Quantum free energy of scalar vibrations on a two-dimensional net with coordination 3 and 5 at T = 1/4

The infinite net has sites A and B in each cell (r₁,r₂). The bonds are A–A(0,1), A–B, B–B(1,0), B–B(0,1) and their translates, where a bare letter means cell 0. Each site has one displacement u, with mass 2 on A and 1 on B. Bonds have energy ½κ(u − u′)², with κ = 1 on every bond. With ħ and Boltzmann's constant 1, bound W, the excess of the quantum over the classical free energy per mode.

Bounds are rounded outwards (lower ones down, upper ones up), and the gaps between them come from the printed numbers.

W is the mean of g = T ln(sinh y/y), y = 2√x, over the eigenvalues x = ω² of D, the matrix of force constants with each row divided by the mass of its site. As a sum of T ln(1 + x/ν²) over Matsubara frequencies ν, g(x) has derivatives of alternating sign. The absolute entries of D map the site weights (1, 2) to (7/2, 19), at most 19/2 times as much, so x ≤ 19/2.

Site A has two springs to mass 2 and one spring to mass 1, so Dᵢᵢ = 3/2 and (D²)ᵢᵢ = (3/2)² + 2×1/4 + 1/2 = 13/4.
Site B has one spring to mass 2 and four springs to mass 1, so Dᵢᵢ = 5 and (D²)ᵢᵢ = 5² + 1/2 + 4×1 = 59/2.

For k = 0, 1, …, the moments mₖ = ⟨xᵏ⟩ begin 1, 13/4, 131/8, 1603/16, 21667/32, 310803/64, 4641677/128, 71398501/256. The means of (19/2 − x)xᵏ begin 25/4, 29/2, 443/8, 4395/16, 50435/32, 315895/32.

A Gauss, Radau or Lobatto rule replaces the spectrum by a few weighted nodes with the same moments up to order K, fixing none, one or both ends of x's range as nodes. The others are the roots of a polynomial that is orthogonal under the weight which vanishes at those ends. The rule integrates a Hermite interpolant of g, whose remainder has one sign, so rules with a node at 0 give lower bounds and the others upper bounds.
K = 1: Lobatto gives (25/38) g(0) + (13/38) g(19/2), so W ≥ 0.312.
   Gauss gives g(13/4), so W ≤ 0.408.
K = 2: Radau gives (93/262) g(0) + (169/262) g(131/26), so W ≥ 0.369.
   Radau gives (625/718) g(58/25) + (93/718) g(19/2) ≈ 0.2692 + 0.1183, so W ≤ 0.388.
K = 3: Lobatto gives 0.2582 g(0) + 0.66834 g(443/116) + 0.07344 g(19/2) ≈ 0 + 0.30940 + 0.06706, so W ≥ 0.3764.
   Gauss, from the roots of 62x² − 501x + 613, gives 0.65575 g(1.503) + 0.34425 g(6.577) ≈ 0.1401 + 0.2411, so W ≤ 0.3812.
K = 4: Radau, from the roots of 3678x² − 35839x + 67192, gives 0.1629 g(0) + 0.5957 g(2.534) + 0.2414 g(7.211) ≈ 0 + 0.1982 + 0.1808, so W ≥ 0.3790.
   Radau, from the roots of 8694x² − 58487x + 58661, gives 0.56218 g(1.2266) + 0.39978 g(5.5006) + 0.03804 g(19/2) ≈ 0.10044 + 0.24505 + 0.03473, so W ≤ 0.3803.
K = 5: Lobatto, from the roots of 117322x² − 978245x + 1513340, gives 0.12315 g(0) + 0.552824 g(2.05198) + 0.29952 g(6.2861) + 0.024506 g(19/2) ≈ 0 + 0.154237 + 0.202843 + 0.022377, so W ≥ 0.37945.
   Gauss, from the roots of 43770x³ − 558753x² + 1868294x − 1307582, gives 0.44627 g(0.94941) + 0.396883 g(4.05339) + 0.156848 g(7.76286) ≈ 0.063361 + 0.192510 + 0.123965, so W ≤ 0.37984.

Gaps are relative to the last row's midpoint, W ≈ 0.380, and some odd K are skipped.
K | W ≥ | W ≤ | gap/W
6 | 0.37962 | 0.37975 | 0.034%
7 | 0.379660 | 0.379698 | 0.010%
8 | 0.379678 | 0.379690 | 0.0032%
10 | 0.3796847 | 0.3796860 | 0.00034%
12 | 0.37968527 | 0.37968542 | 3.9×10⁻⁵%
These rules and 20 exact moments took 0.07 s. The Wigner–Kirkwood series begins 13/24 − 131/360 + 229/405 − 21667/18900 ≈ −0.4032, with growing terms from the second on. At K = 8, knowing only x ≤ 19 gives W ≤ 0.379694, and having no ceiling W ≤ 0.379698, which multiply the gap by 1.3 and 1.7.

Doubling the mass of every B changes the moments to 1, 2, 21/4, 127/8, 843/16, …, and K = 12 then gives 0.26342895 ≤ W′ ≤ 0.26342897. The reduced isotopic partition-function ratio r per B has ln r = 2(W − W′)/T, so 0.9300504 ≤ ln r ≤ 0.9300518, where Bigeleisen and Mayer's first-order formula gives 1.67.